N-representability conditions along a potential curve: starting from two S–H σ bonds of the sulfonium ion

We compare three geometries.
A. The sulfonium ion (H₃S⁺, SMILES [SH3+]). Bond lengths in Å: S–H2, S–H4 1.36.
B. The sulfonium ion, with its S–H2, S–H3 and S–H4 bonds stretched from 1.36 to 1.55 Å.
C. The sulfonium ion, with its S–H2, S–H3 and S–H4 bonds stretched from 1.36 to 2.10 Å.

We keep 4 electrons in 4 atom-centred combinations of RHF/6-31G* orbitals, and freeze the other 14. They are 1 = sp(S→H2), 2 = s(H2), 3 = sp(S→H4), 4 = s(H4). At C, 1 = p(S→H2) and 3 = p(S→H4).

H = Σ h_pq E_pq + ½ Σ (pq|rs)(E_pq E_rs − δ_qr E_ps), where E_pq = a_p†a_q + b_p†b_q, and a and b annihilate up and down electrons. Our bounds are for this finite model, defined by these rounded integrals, with h_pq = h_qp, (pq|rs) = (qp|rs) = (rs|pq) and all others zero. Repulsion integrals under 2 were replaced by their mean field. All energies are in millihartree. H leaves out the nuclear repulsion and the frozen electrons' energy, which change with the geometry, so only the gaps can be compared between geometries. Each integral is given at A/B/C.
h11 = −2135/−2037/−1785, h22 = −1838/−1706/−1421, h33 = −2135/−2037/−1785, h44 = −1838/−1706/−1421, h12 = −371/−270/−104, h13 = −169/−136/−55, h14 = −52/−33/−8, h23 = −52/−33/−8, h24 = 7/−1/−4, h34 = −371/−270/−104
(11|11) = 609/583/512, (11|22) = 430/386/288, (11|33) = 499/482/441, (11|44) = 325/296/234, (22|22) = 798/765/699, (22|33) = 325/296/234, (22|44) = 250/222/170, (33|33) = 609/583/512, (33|44) = 430/386/288, (44|44) = 798/765/699
(12|12) = 17/12/6, (13|13) = 51/46/34, (14|14) = 3/2/0, (23|23) = 3/2/0, (34|34) = 17/12/6
(11|12) = 30/18/0, (11|13) = 30/24/9, (11|23) = 2/2/0, (11|24) = −6/−3/0, (11|34) = 0/−4/−8, (22|12) = 35/22/0, (22|13) = 27/21/9, (22|14) = 2/3/3, (22|23) = −3/−3/−2, (22|24) = −8/−5/−3, (33|12) = 0/−4/−8, (33|13) = 30/24/9, (33|14) = 2/2/0, (33|24) = −6/−3/0, (33|34) = 30/18/0, (44|13) = 27/21/9, (44|14) = −3/−3/−2, (44|23) = 2/3/3, (44|24) = −8/−5/−3, (44|34) = 35/22/0
(12|13) = 9/6/2, (13|14) = −2/−2/0, (13|23) = −2/−2/0, (13|34) = 9/6/2

We want one set of conditions that bounds the energy E of the lowest singlet well at all three geometries. Which are needed where? The variational 2-RDM (two-electron reduced density matrix) lower bound, or bootstrap, is a semidefinite program. Its unknowns are the one- and two-body moments (expectation values), and it minimizes ⟨H⟩ under conditions that the true state meets. The moments that it finds, the minimizer, need not be those of any state. They can be taken real, and averaged over spin rotations. We start with the sum rules ⟨N⟩ = 4, ⟨E_pq N⟩ = 4⟨E_pq⟩ and ⟨S²⟩ = 0, and with ⟨O†O⟩ ≥ 0 for every O that removes two electrons (the P condition), adds two (Q) or moves one (G). At each step we try further conditions, going on to larger ones, up to a limit, if none gains much. We shortlist them by their results, and from that list keep the cheapest that lowers the largest gap at least nine tenths as much as the best.

For orbital 1, say, α1 = a1†a1, β1 = b1†b1, α1′ = 1 − α1, n1 = E11, q1 = n1 − 1, S1 is its spin, and s1 projects on single occupation. Numbers are computed in floating point unless they are called proved. Proved bounds are rounded outwards. Unproved energies and gains can be off by 1 in their last digit, as we round them so that they add up. Working uses the printed numbers, an expectation value given without working uses the unrounded moments, and a 0 may be a small number rounded.

The upper bounds come from trial states. Their main configurations are given as the number of electrons in each orbital, with their weights rounded down.
At A, the lowest singlet eigenvector is at −6815.944, with 1111 33.6%, 1120 16.9%, 2011 16.9%, 2020 7.6%, 0211 7.4%, 1102 7.4%.
At B, the lowest singlet eigenvector is at −6225.714, with 1111 35.9%, 1120 18.2%, 2011 18.2%, 2020 7.9%, 0211 5.8%, 1102 5.8%.
At C, the lowest singlet eigenvector is at −5042.142, with 1111 47.7%, 1120 18.9%, 2011 18.9%, 2020 5.4%, 0211 2.6%, 1102 2.6%.

Step 1. P, Q and G leave gaps of 0.714, 0.829 and 1.984.

We look at A. We show a few of the moments, rounded, in units of 10⁻⁴. We mostly pick ones that differ a lot from the trial state's, or that a test below depends on.
moment | meaning | trial state | minimizer
S1·S2 | spin correlation of sp(S→H2) and s(H2) | −4349 | −4369
S1·S3 | spin correlation of sp(S→H2) and sp(S→H4) | 98 | 129
S1·S4 | spin correlation of sp(S→H2) and s(H4) | −107 | −133
S2·S4 | spin correlation of s(H2) and s(H4) | 93 | 127
S3·S4 | spin correlation of sp(S→H4) and s(H4) | −4349 | −4369
E31² | a pair from sp(S→H2) to sp(S→H4) | −49 | −115
E21E31 | electrons from sp(S→H2) to s(H2) and from sp(S→H2) to sp(S→H4) | 205 | 157
Against the trial state, the minimizer changes the terms of H that move no electrons by −1.14. Among the others, it saves most on moving a pair from sp(S→H2) to sp(S→H4) (−0.34).

To find the numbered tests, we scan thousands of simple inequalities at the minimizer, and pick a few that it breaks, favouring short ones with a large estimated gain.

Erdahl's T2 condition is ⟨O†O + OO†⟩ ≥ 0 for any sum O of products of a creator followed by two annihilators. The three-body terms cancel.
(1) This tests the amplitude for moving an electron from s(H2) to sp(S→H4) with the T2 operators u = b1†a1a2, v = b4†a3a4 and w = b4†a2a4, writing (u,v) for ⟨u†v + vu†⟩.
(u,u) = ⟨α1β1′α2 + α1′β1α2′⟩ = ⟨½ s1 + ⅔ S1·S2⟩ = ½(5832) + ⅔(−4369) ≈ 3.3
(v,v) = ⟨α3α4β4′ + α3′α4′β4⟩ = ⟨½ s4 + ⅔ S3·S4⟩ = ½(5834) + ⅔(−4369) ≈ 4.3
(w,w) = ⟨α2α4β4′ + α2′α4′β4⟩ = ⟨½ s4 + ⅔ S2·S4⟩ = ½(5834) + ⅔(127) ≈ 3002
(u,v) = 0
(u,w) = ⟨a1†b4†b1a4⟩ = ⟨−⅔ S1·S4⟩ = −⅔(−133) ≈ 89
(v,w) = ⟨a3†a2α4 − a3†a2β4⟩ = ⟨−⅙ E32 − ⅙ E32q4 − ⅓ E42E34⟩ = −⅙(−21) − ⅙(145) − ⅓(−343) ≈ 94
For O = 19u + 16v − w, (O,O) = 361(3.3) + 256(4.3) + 3002 + 608(0) − 38(89) − 32(94) ≈ −1096, which is impossible. The trial state gives 893.

We look at B.
moment | meaning | trial state | minimizer
S1·S2 | spin correlation of sp(S→H2) and s(H2) | −4495 | −4518
S1·S3 | spin correlation of sp(S→H2) and sp(S→H4) | 129 | 167
S2·S4 | spin correlation of s(H2) and s(H4) | 121 | 163
S3·S4 | spin correlation of sp(S→H4) and s(H4) | −4495 | −4518
E31² | a pair from sp(S→H2) to sp(S→H4) | −40 | −130
Against the trial state, the minimizer changes the terms of H that move no electrons by −1.27. Among the others, it saves most on moving a pair from sp(S→H2) to sp(S→H4) (−0.42).

(2) This tests the amplitude for moving an electron from sp(S→H2) to s(H4) with the T2 operators u = b3†a3a4, v = b2†a1a2 and w = b2†a2a4.
(u,u) = ⟨α3β3′α4 + α3′β3α4′⟩ = ⟨½ s3 + ⅔ S3·S4⟩ = ½(6032) + ⅔(−4518) = 4
(v,v) = ⟨α1α2β2′ + α1′α2′β2⟩ = ⟨½ s2 + ⅔ S1·S2⟩ = ½(6038) + ⅔(−4518) = 7
(w,w) = ⟨α2β2′α4 + α2′β2α4′⟩ = ⟨½ s2 + ⅔ S2·S4⟩ = ½(6038) + ⅔(163) ≈ 3128
(u,v) = 0
(u,w) = ⟨−a2†b3†b2a3⟩ = ⟨⅔ S2·S3⟩ = ⅔(−173) ≈ −115
(v,w) = ⟨−a4†a1α2 + a4†a1β2⟩ = ⟨⅙ E41 + ⅙ E41q2 + ⅓ E21E42⟩ = ⅙(−34) + ⅙(159) + ⅓(−417) ≈ −118
For O = 17u + 12v + w, (O,O) = 289(4) + 144(7) + 3128 + 408(0) + 34(−115) + 24(−118) = −1450, which is impossible. The trial state gives 891.

We look at C.
moment | meaning | trial state | minimizer
q2q3 | excess electrons in s(H2) times excess electrons in p(S→H4) | −261 | −164
S1·S3 | spin correlation of p(S→H2) and p(S→H4) | 366 | 579
S2·S3 | spin correlation of s(H2) and p(S→H4) | −414 | −581
S2·S4 | spin correlation of s(H2) and s(H4) | 355 | 536
E31² | a pair from p(S→H2) to p(S→H4) | −11 | −72
Against the trial state, the minimizer changes the terms of H that move no electrons by −4.01. Among the others, it saves most on moving a pair from p(S→H2) to p(S→H4) (−0.21).

(3) An odd number of electrons in s(H2), p(S→H4) and s(H4) leaves a net spin. With Y = q2 − q3 − q4 and T = S2 + S3 + S4, Y + 2Tz is odd, so its square is at least 1, and averaging over rotations gives 3Y² + 4T² ≥ 3.
⟨Y²⟩ = ⟨3 − s2 − s3 − s4 − 2 q2q3 − 2 q2q4 + 2 q3q4⟩ = 30000 − 7006 − 6948 − 7006 − 2(−164) − 2(171) + 2(−3001) = 3024
⟨T²⟩ = ⟨¾ s2 + ¾ s3 + ¾ s4 + 2 S2·S3 + 2 S2·S4 + 2 S3·S4⟩ = ¾(7006) + ¾(6948) + ¾(7006) + 2(−581) + 2(536) + 2(−5209) = 5212
⟨3Y² + 4T² − 3⟩ = 3(3024) + 4(5212) − 30000 = −80, which is impossible. The trial state gives 106. Mixing in 80/186 ≈ 43% of the trial state would repair it, so alone it can close at most that much of the gap.

(4) This tests the amplitude for moving two electrons from s(H2) and p(S→H4) to p(S→H2) and s(H4) with the T2 operators u = b3†a3a4, v = b1†a1a4 and w = b1†a2a3.
(u,u) = ⟨α3β3′α4 + α3′β3α4′⟩ = ⟨½ s3 + ⅔ S3·S4⟩ = 1
(v,v) = ⟨α1β1′α4 + α1′β1α4′⟩ = ⟨½ s1 + ⅔ S1·S4⟩ = 3087
(w,w) = ⟨β1′α2α3 + β1α2′α3′⟩ = ⟨¼ − ¼ q1q2 − ¼ q1q3 + ¼ q2q3 + ⅓ S1·S2 + ⅓ S1·S3 + ⅓ S2·S3⟩ = 1444
(u,v) = ⟨−a1†b3†b1a3⟩ = ⟨⅔ S1·S3⟩ = 386
(u,w) = ⟨a4†b1†b3a2⟩ = ⟨⅙ E12E43 + ⅓ E42E13⟩ = 123
(v,w) = ⟨a1†a4†a3a2⟩ = ⟨⅙ E12E43 − ⅙ E42E13⟩ = 2009
For O = 4u − v + w, (O,O) = 16(1) + 3087 + 1444 − 8(386) + 8(123) − 2(2009) = −1575, which is impossible. The trial state gives 127.

T1 is like T2, but for products of three annihilators. Three sets in braces give the orbitals for each of O's three factors. Doublet or quartet limits O to that spin. We can ask that a few orbitals have a positive reduced density matrix, with only the electron numbers and spins that the other orbitals can complete. Its higher moments are new unknowns, shared with any other condition on those orbitals.
A condition's cost is its number of Lagrange multipliers: one for an equation or inequality, and r(r + 1)/2 for each spin block with r rows, which makes 424 for P, Q and G. Its gain is the rise in the bound when we add it and solve again.
To search for good orbitals for a type of condition, we estimate the gains of many choices at one geometry, solve with up to three of the most promising, and list the best at that geometry. Other candidates may just take the orbitals of a numbered test. In all we solve with 15 conditions, and list 10.
condition | cost | gain at A | gain at B | gain at C | largest gap
(3) alone | 1 | 0.000 | 0.000 | 0.025 | 1.959
(1) with any coefficients | 6 | 0.073 | 0.127 | 0.614 | 1.370
(2) with any coefficients | 6 | 0.073 | 0.127 | 0.614 | 1.370
(4) with any coefficients | 6 | 0.095 | 0.135 | 0.964 | 1.020
(3) for every choice of orbitals | 12 | 0.000 | 0.000 | 0.047 | 1.937
density matrix of {1,2} | 15 | 0.000 | 0.000 | 0.047 | 1.937
(1) for every choice of orbitals | 24 | 0.131 | 0.131 | 0.106 | 1.878
(4) for every choice of orbitals | 24 | 0.085 | 0.103 | 0.863 | 1.121
doublet T1 on {1,2}{3,4}{3,4} | 36 | 0.391 | 0.409 | 1.310 | 0.674
T2 on {3,4}†{1}{3,4} | 46 | 0.000 | 0.000 | 0.567 | 1.417
We keep doublet T1 on {1,2}{3,4}{3,4}, and the gaps become 0.323, 0.420 and 0.674.

Step 2. The largest gap is at C.
moment | meaning | trial state | minimizer
q1q3 | excess electrons in p(S→H2) times excess electrons in p(S→H4) | 238 | 130
q1q4 | excess electrons in p(S→H2) times excess electrons in s(H4) | −261 | −161
S2·S4 | spin correlation of s(H2) and s(H4) | 355 | 328
E31 | an electron from p(S→H2) to p(S→H4) | 456 | 503
E31² | a pair from p(S→H2) to p(S→H4) | −11 | −62

(5) This tests the amplitude for moving an electron from p(S→H2) to p(S→H4) with the T2 operators u = b4†a1a2, v = b2†a3a4 and w = b4†a2a3.
(u,u) = ⟨α1α2β4′ + α1′α2′β4⟩ = ⟨¼ + ¼ q1q2 − ¼ q1q4 − ¼ q2q4 + ⅓ S1·S2 + ⅓ S1·S4 + ⅓ S2·S4⟩ = 1
(v,v) = ⟨β2′α3α4 + β2α3′α4′⟩ = ⟨¼ − ¼ q2q3 − ¼ q2q4 + ¼ q3q4 + ⅓ S2·S3 + ⅓ S2·S4 + ⅓ S3·S4⟩ = 5
(w,w) = ⟨α2α3β4′ + α2′α3′β4⟩ = ⟨¼ + ¼ q2q3 − ¼ q2q4 − ¼ q3q4 + ⅓ S2·S3 + ⅓ S2·S4 + ⅓ S3·S4⟩ = 1439
(u,v) = 0
(u,w) = ⟨−a3†a1α2 + a3†a1β4⟩ = ⟨⅙ E31 − ⅙ E31q2 + ⅓ E31q4 + ⅙ E21E32 + ⅙ E41E34⟩ = −65
(v,w) = ⟨a4†b4†b2a2⟩ = ⟨½ E42²⟩ = −29
For O = 20u + 4v + w, (O,O) = 400(1) + 16(5) + 1439 + 160(0) + 40(−65) + 8(−29) = −913, which is impossible. The trial state gives 679. So alone it can close at most 913/1592 ≈ 57% of the gap.

T2′ extends T2 by letting each of its two squares add its own single annihilators, on any of the same orbitals, to O. Braces limit O to some orbitals.
We solve with 22 conditions, and list 10.
condition | cost | gain at A | gain at B | gain at C | largest gap
(5) alone | 1 | 0.000 | 0.000 | 0.024 | 0.650
(5) with any coefficients | 6 | 0.000 | 0.000 | 0.026 | 0.648
density matrix of {1,2} | 15 | 0.000 | 0.000 | 0.000 | 0.674
T1 on {1,3,4} | 37 | 0.043 | 0.046 | 0.072 | 0.602
T2 on {1,3}†{4}{1,3} | 46 | 0.000 | 0.006 | 0.000 | 0.674
density matrix of {1,2,3} | 78 | 0.279 | 0.351 | 0.490 | 0.184
T2′ on {1,2} | 81 | 0.000 | 0.000 | 0.000 | 0.674
T2 on {2,3,4}†{2}{1,3} | 99 | 0.037 | 0.067 | 0.083 | 0.591
all of T1 | 220 | 0.310 | 0.403 | 0.521 | 0.153
T2′ on {1,4}†{1,4}{1,3,4} | 274 | 0.045 | 0.066 | 0.050 | 0.624
We keep the density matrix of {1,2,3}, and the gaps become 0.044, 0.069 and 0.184.

The non-parallelity error, the largest gap less the smallest, has gone from 1.270 to 0.140. For comparison, P, Q and G would leave 0.013, 0.017 and 0.153 with all of T1 at a cost of 220, or 0.000, 0.000 and 0.064 with all of T2′ at a cost of 2928.

For the conditions that we kept, the Lagrange multipliers write H as a constant plus terms with nonnegative expectation values (a sum-of-squares certificate, too long to print). Rounding them and the trial states, checking in exact arithmetic and rounding the result outwards proves −6815.988 ≤ E(A) ≤ −6815.943, −6225.783 ≤ E(B) ≤ −6225.713 and −5042.327 ≤ E(C) ≤ −5042.141.
Evaluating the certificate in the trial state shows where the remaining gap at C is, rounded so as to add up: 0.028 in P, 0.010 in Q, 0.118 in G, 0.012 in doublet T1 on {1,2}{3,4}{3,4} and 0.016 in the density matrix of {1,2,3}.